The Lipkin–Meshkov–Glick model with 80 fermions: bounds from sums of squares

80 fermions occupy two 80-fold levels a distance 20 apart, in the multiplet of largest quasi-spin. They have the pair-scattering term −(S₊² + S₋²)/2. On the 81 states of S = 40, with [S_x, S_y] = iS_z,
H = −S_x² + S_y² + 20 S_z.
Bound the lowest eigenvalue E.

Bounds are rounded outwards (lower ones down, upper ones up). Gaps and percentages come from the printed numbers, unless stated otherwise.

A coherent state along the unit vector n has ⟨S_x²⟩ = 1580 n_x² + 20, so ⟨H⟩ = −1580 n_x² + 1580 n_y² + 800 n_z. At n = (√0.9375, 0, −0.25), E ≤ −1681.25. At the unrounded minimum the curvatures of ⟨H⟩/S are 73.94 and 158.0, so harmonic fluctuations would lower its −1681.266 by (√158.0 − √73.94)²/4, to −1685.208 (uncertified). With m the projection on the unrounded best n, the states m = 39 and 38 lie 116 and 229 above m = 40, and |⟨40|H|38⟩| ≈ 29.9. Mixing m ≥ 38 gives E ≤ −1685.106, m ≥ 36 gives E ≤ −1685.305 and m ≥ 32 gives E ≤ −1685.316.

Berezin–Lieb. H is an integral over coherent-state projectors, which resolve the identity, of a function found by S_x → 41 n_x and S_x² → 41·41.5 n_x² − 20.5. So E is at least that function's minimum on the sphere. The function is −1701.5 n_x² + 1701.5 n_y² + 820 n_z. Adding 1701.5 (n² − 1) and completing squares, E ≥ −1701.5 − 410²/1701.5 ≥ −1800.30.

Real squares. Adding 1 times the Casimir S_x² + S_y² + S_z² = 1640 gives H + 1640 = 2 S_y² + S_z² + 20 S_z. Completing each square, E ≥ −1640 − 10² ≥ −1740.00. Equality would need the sharp values S_y = 0 and S_z = −10, against ΔS_x ΔS_y ≥ |⟨S_z⟩|/2 = 5. Complex squares A†A, with A linear in the spin, could also use the commutators, but here the best of them give only −1739.97.

Diagonalization gives E ≤ −1685.31680, which is about 4.05 below the best coherent state's −1681.266. Gaps are shares of that 4.05. The harmonic estimate is too high by 2.7%. The best sums of squares of polynomials of degree d in the spin give these bounds, beside the (uncertified) moments of their dual solutions. Each row has its own certificate, which isn't printed.
d | operators | E ≥ | gap | ⟨S_x²⟩ | ⟨S_y²⟩ | ⟨S_z²⟩ | ⟨S_z⟩ | time
1 | 4 | −1739.96755 | 1349% | 1540.05 | 0.02 | 99.93 | −10.00 | 20 ms
2 | 9 | −1685.47270 | 3.8% | 1494.94 | 13.37 | 131.69 | −10.20 | 70 ms
3 | 16 | −1685.31691 | 0.0027% | 1495.16 | 13.59 | 131.26 | −10.19 | 0.2 s
exact | – | −1685.31681 | – | 1495.16 | 13.59 | 131.25 | −10.19 | –

For other spins, with the linear terms multiplied by S/40, the energy, that scale and each method's gap are below. The row S = 40 uses the figures above, and the others unrounded ones.
S | E ≤ | scale | Berezin–Lieb | real squares | d = 1 | d = 2
10 | −102.65 | 1.08 | 2767% | 1261% | 1258% | 17%
20 | −417.70 | 2.06 | 2819% | 1322% | 1320% | 8.0%
40 | −1685.31 | 4.05 | 2839% | 1350% | 1349% | 3.8%
80 | −6770.54 | 8.03 | 2847% | 1364% | 1363% | 1.9%